5 to 40 fermions held together by a Coulomb-plus-linear potential

N identical fermions move in the three-dimensional continuum at zero total momentum, with H = Σpᵢ²/2m + Σv(rᵢⱼ) over all pairs and v(r) = r − 2/r. Units are ħ = m = 1. They have two spin states. Bound the bottom E of the spectrum when these hold 3 + 2, 6 + 5 or 20 + 20 particles.

Bounds are rounded outwards (lower ones down, upper ones up), with each boson energy in the summary rounded up. Gaps come from the printed numbers.

Pairs. At zero total momentum H is the sum over pairs of ap² + v with a = 2/N (Hall–Post), so an even pair is above that operator's lowest even level, and an odd pair above its lowest odd one. Even pairs outnumber odd ones by at most Σ(column − row) over the Young diagram whose columns are the spin populations.
Stars. H is also half the sum, over each choice of a central particle, of the others moving independently around it in ap² + v with a = 1/(N − 1) (Lévy-Leblond). They must fill its levels by Pauli's rule. Let Fₙ be the sum of the lowest n states; labels such as 1p count the levels within a partial wave. A spin state with n particles then contributes [(N − n)Fₙ + nFₙ₋₁]/2.
Upper bounds come from determinants of oscillator orbitals, the lowest being exp(−r²/2s), filled in the order x, y, z, xx, xy, xz, yy, …. With Q quanta, their internal kinetic energy is (Q + (3/2)(N − 1))/2s, and their potential energy is a sum of Talmi integrals Iₖ, the means of v in the densities r²ᵏ exp(−r²/2s). As v is concave in r², any tangent α + λr² lies above it, and that solvable problem bounds E from the same side (envelope theory).

N = 3 + 2. At a = 2/5 the even and odd levels are at least −1.937 and 0.816. The diagram gives −2, so at least 6 of the 10 pairs are odd, and E ≥ 4 × (−1.937) + 6 × 0.816 ≥ −2.86. At a = 1/4 the lowest states are at or above −3.636 (1s) and 0.030 (1p ×3), so E ≥ F₃ + 3 F₂ + F₁ = 1 × (−3.576) + 3 × (−3.606) + 1 × (−3.636) ≥ −18.03. The determinant has Q = 3 and ⟨H⟩ = 4.5/s + (7/2)I₀ + (11/2)I₁ + I₂. At s = 0.264, I₀, I₁, … ≈ −2.286, −0.9773, −0.3445, so ⟨H⟩ ≈ 17.05 − 13.72 and E ≤ 3.33. The tangent at r = 1.19 has α ≈ −1.926 and λ ≈ 1.014, so E ≤ 10α + 9√(10λ) ≤ 9.40.

N = 6 + 5. At a = 2/11 the even and odd levels are at least −5.232 and −0.575. The diagram gives −20, so on average at least 37.5 of the 55 pairs are odd, and E ≥ 17.5 × (−5.232) + 37.5 × (−0.575) ≥ −113.2. At a = 1/10 the lowest states are at or above −9.851 (1s), −2.025 (1p ×3), −1.927 (2s) and −0.215 (1d ×5), so E ≥ 2.5 F₆ + 6 F₅ + 2.5 F₄ = 2.5 × (−18.068) + 6 × (−17.853) + 2.5 × (−15.926) ≥ −192.2. The determinant has Q = 12 and ⟨H⟩ = 13.5/s + (775/64)I₀ + (525/16)I₁ − (27/32)I₂ + (141/16)I₃ + (135/64)I₄. At s = 0.125, I₀, I₁, … ≈ −3.9493, −2.2568, −1.5045, −1.0317, −0.68777, so ⟨H⟩ ≈ 108.0 − 131.1 and E ≤ −23.1. The tangent at r = 0.928 has α ≈ −2.769 and λ ≈ 1.790, so E ≤ 55α + 27√(22λ) ≤ 17.2.

N = 20 + 20. At a = 1/20 the even and odd levels are at least −19.93 and −4.76. The diagram gives −360, so at least 570 of the 780 pairs are odd, and E ≥ 210 × (−19.93) + 570 × (−4.76) ≥ −6899. At a = 1/39 the lowest states are at or above −38.97 (1s), −9.63 (1p ×3), −9.60 (2s), −4.07 (1d ×5), −4.02 (2p ×3), −4.00 (3s) and −2.00 (1f ×7), so E ≥ 20 F₂₀ + 20 F₁₉ = 20 × (−125.87) + 20 × (−123.87) ≥ −4995. The determinant has Q = 90 and ⟨H⟩ = 74.25/s + ⟨V⟩. At s = 0.0344, ⟨H⟩ ≈ 2158.4 − 3573.2 and E ≤ −1414. The tangent at r = 0.611 has α ≈ −4.604 and λ ≈ 5.202, so E ≤ 780α + 148.5√(80λ) ≤ −561.

Summary. The first bound puts every pair in the even level. The gap is between the best lower bound and the upper one, relative to the trial state's kinetic energy.
N | no Pauli rule | parity | stars | upper bound | gap
3 + 2 | −19.37 | −2.86 | −18.03 | 3.33 | 36% (parity)
6 + 5 | −287.8 | −113.2 | −192.2 | −23.1 | 83% (parity)
20 + 20 | −15546 | −6899 | −4995 | −1414 | 166% (stars)
Subtracting the energy of a Gaussian state of as many bosons proves that antisymmetry costs at least −2.86 + 15.55 = 12.69 for N = 5, −113.2 + 241.9 = 128.7 for N = 11 and −4995 + 13183 = 8188 for N = 40.